Proving the ground-state spin of a linear trimer of e_g ions with four electrons as the crystal field varies

The cluster has six orbitals and four electrons, with model parameters in eV:
- ions A and C: orbitals z² and x²−y² at ε = 0, with x²−y² raised by 0.5; U = 1.5, J = 0.3
- ion B: orbitals z² and x²−y² at ε = −0.5, with x²−y² raised by 0.5; U = 1.5, J = 0.3
Each atom has Σ εᵢnᵢ + U Σ nᵢ↑nᵢ↓, plus Kanamori's (U − 5J/2)nᵢnⱼ − 2J Sᵢ·Sⱼ + J(c†ᵢ↑c†ᵢ↓cⱼ↓cⱼ↑ + h.c.) for each pair of its orbitals. The hopping −t Σσ (c†ᵢσ cⱼσ + h.c.) has t = 0.8 for A(z²)–B(z²) and B(z²)–C(z²); t = 0.4 for A(x²−y²)–B(x²−y²) and B(x²−y²)–C(x²−y²).

Let H(λ) be this Hamiltonian with λ eV added to the levels of A(z²), B(z²) and C(z²). E(S) is the finite model's lowest energy with four electrons and total spin S. Which spin is lowest at each point of 0 ≤ λ ≤ 2?

Lower bounds are rounded down, intervals where the spin is proved are rounded inwards, and those that contain a crossing outwards. Percentages come from the printed intervals.

Values on a grid prove nothing in between, but each E is a minimum of functions linear in λ, and so is concave. It therefore lies above the chord through any two lower bounds, between their points, and below the straight line ⟨H(λ)⟩ of any one trial state, whose slope is that state's occupation of the raised orbitals. The lower bounds below come from verified Cholesky factorizations (the numbers of multiplets are 105 for S = 0 and 105 for S = 1; 0.3 s in all), and the lines from the lowest state at each point, rounded upwards.

λ | E(0) ≥ | line above E(0) | E(1) ≥ | line above E(1) | other spins ≥
0 | −1.6478 | −1.6477 + 2.9964λ | −1.6850 | −1.6849 + 2.9954λ | −0.5165
0.08 | −1.4267 | −1.5868 + 2.0026λ | −1.4454 | −1.6849 + 2.9949λ | −0.3565
0.2 | −1.1865 | −1.5866 + 2.0013λ | −1.0861 | −1.6847 + 2.9938λ | −0.1165
1 | 0.4129 | −1.5842 + 1.9973λ | 0.7097 | −1.2839 + 1.9937λ | 1.1913
1.34 | 1.0915 | −1.5803 + 1.994λ | 1.0938 | −0.2496 + 1.0026λ | 1.5313
1.4 | 1.2110 | −0.1913 + 1.0018λ | 1.1539 | −0.2492 + 1.0024λ | 1.5913
1.5 | 1.3112 | −0.191 + 1.0016λ | 1.2541 | −0.2488 + 1.0021λ | 1.6913
2 | 1.8118 | −0.1901 + 1.001λ | 1.7549 | −0.2474 + 1.0012λ | 2.1913

The lines above E(0) from λ = 0.2 and 1 meet at λ ≈ 0.600, at a height of −0.3858. The nearest rival chord, under E(1), is at −0.1882 there and clears both ends too, so S = 0 on that whole interval. Between λ = 0.08 and 0.2, the chord under E(0) minus the line −1.6849 + 2.9949λ above E(1) goes from 0.018608 to −0.10058, which gives S = 1 from 0.08 up to 0.09873. Between λ = 0.2 and 0.08, the chord under E(1) minus the line −1.5866 + 2.0013λ above E(0) goes from 0.10024 to −0.018904, which gives S = 0 from 0.2 down to 0.100. The points were chosen one at a time, each near the middle of a long stretch that was still open. Using every interval's chords and the lines from its two ends, they decide this much:

point added | proved | share of the range left open
0 and 2 | S = 1 on (0, 0.02) and (1.93, 2) | 96%
1 | S = 1 on (0, 0.03) and (1.86, 2); S = 0 on (0.26, 1.31) | 39%
1.5 | S = 1 on (0, 0.03) and (1.43, 2); S = 0 on (0.26, 1.32) | 17%
0.2 | S = 1 on (0, 0.05) and (1.43, 2); S = 0 on (0.1, 1.32) | 8.0%
1.4 | S = 1 on (0, 0.053) and (1.343, 2); S = 0 on (0.1, 1.334) | 2.8%
0.08 | S = 1 on (0, 0.098) and (1.343, 2); S = 0 on (0.099, 1.334) | 0.50%
1.34 | S = 1 on (0, 0.09873) and (1.34242, 2); S = 0 on (0.09897, 1.34215) | 0.026%

The triplet and the singlet cross somewhere in 0.09873 ≤ λ ≤ 0.09897. At λ = 0.08 their lines' slopes are 2.9949 and 2.0026, so raising λ favours the singlet. The singlet and the triplet cross somewhere in 1.34215 ≤ λ ≤ 1.34242. At λ = 1.34 their lines' slopes are 1.994 and 1.0026, so raising λ favours the triplet.